Gap of a frustration-free condensate with 3 modes

N bosons with annihilators a, b, c have the Hamiltonian H/N, where H = B₁†B₁ + B₂†B₂ + 2B₃†B₃ + B₄†B₄ and
B₁ = a² − ab
B₂ = 2a² − ac
B₃ = ac − bc
B₄ = 2ac − c²
Bound the least nonzero level Δ as N → ∞.

All bounds are rounded outwards (lower ones down, upper ones up). The percentage width comes from the printed bounds.

H is a sum of positive terms hᵢⱼ, one for each pair of particles. On monomials in the creation operators it acts by differentiation, and is an integer matrix. Two particles: H = [[10,−1,−2,0,0], [−2,1,0,0,0], [−4,0,7,−2,−4], [0,0,−2,2,0], [0,0,−2,0,2]] on a²,ab,ac,bc,c²; and H = 0 on any other pair. So a pair term has norm at most 12.179.

Upper bounds. A condensate φ on which every B vanishes has zero energy. Move one boson to an eigenvector of the weighted sum of ∇B∇Bᵀ/|φ|². That state is an eigenstate of H/N up to an error of order 1/√N, so each nonzero eigenvalue x is at least Δ. For example, by amplitudes a:b:c,
0:1:0 has [[1,0,0], [0,0,0], [0,0,2]], x(x − 1)(x − 2) = 0, so Δ ≤ 1.
1:1:2 has [[29,−9,−10], [−9,9,0], [−10,0,5]]/6, x(6x² − 43x + 45) = 0, so Δ ≤ (43 − √769)/12 ≤ 1.273.

Lower bounds. H² sums products of pair terms that coincide (≥ 0), share one particle (T) or are disjoint (R ≥ 0). If T + tR ≥ κH for n particles and some fixed t, averaging over the n-subsets of N particles gives T + tR(n − 3)/(N − 3) ≥ κH(N − 2)/(n − 2). For large N the left side is at most H², so Δ ≥ κ/(n − 2). For n = 3, κ is the least generalized eigenvalue away from the zero mode. On the class of connected states on which H acts:
a³,a²b,a²c,ab²,abc,ac²,b²c,bc²,c³: H = [[30,−2,−4,0,0,0,0,0,0], [−6,12,0,−2,−2,0,0,0,0], [−12,0,24,0,−3,−8,0,0,0], [0,−2,0,2,0,0,0,0,0], [0,−4,−6,0,10,0,−4,−4,0], [0,0,−8,0,0,16,0,−4,−12], [0,0,0,0,−2,0,4,0,0], [0,0,0,0,−2,−4,0,6,0], [0,0,0,0,0,−4,0,0,6]], T = [[630,−62,−148,4,12,24,0,0,0], [−186,52,28,−6,−10,0,0,0,0], [−444,28,458,0,−73,−216,12,36,72], [12,−6,0,2,0,0,0,0,0], [72,−20,−146,0,62,48,−20,−28,0], [72,0,−216,0,24,234,0,−52,−156], [0,0,12,0,−10,0,8,0,0], [0,0,36,0,−14,−52,0,32,24], [0,0,24,0,0,−52,0,8,48]], κ = 0.4365
So Δ ≥ 0.436.

Lower bounds on Δ as n grows. Knabe's version uses only the n-particle gap ε and the pair term's norm, and the other columns are κ/(n − 2):
n | largest matrix | gap ε of H ≥ | Knabe (ε − 12.179)/(n − 2) | t = 0 | t = 1 | t = 100 | seconds
3 | 9 | 1.565 | none | 0.436 | 0.436 | 0.436 | 0.02
4 | 14 | 2.324 | none | 0.453 | 0.534 | 0.925 | 0.02
5 | 20 | 3.151 | none | 0.466 | 0.620 | 0.973 | 0.02
7 | 35 | 4.962 | none | 0.483 | 0.731 | 0.989 | 0.02
10 | 65 | 7.783 | none | 0.498 | 0.792 | 0.9939 | 0.04
15 | 135 | 12.57 | 0.0300 | 0.512 | 0.836 | 0.9965 | 0.1
25 | 350 | 22.35 | 0.442 | 0.522 | 0.883 | 0.9980 | 0.8

So 0.9980 ≤ Δ ≤ 1, a width of 0.20% of the upper bound. A worst state (uncertified) at n = 25, t = 100 has mean composition 4:96:≈0%, against 0:100:0% for the best condensate above.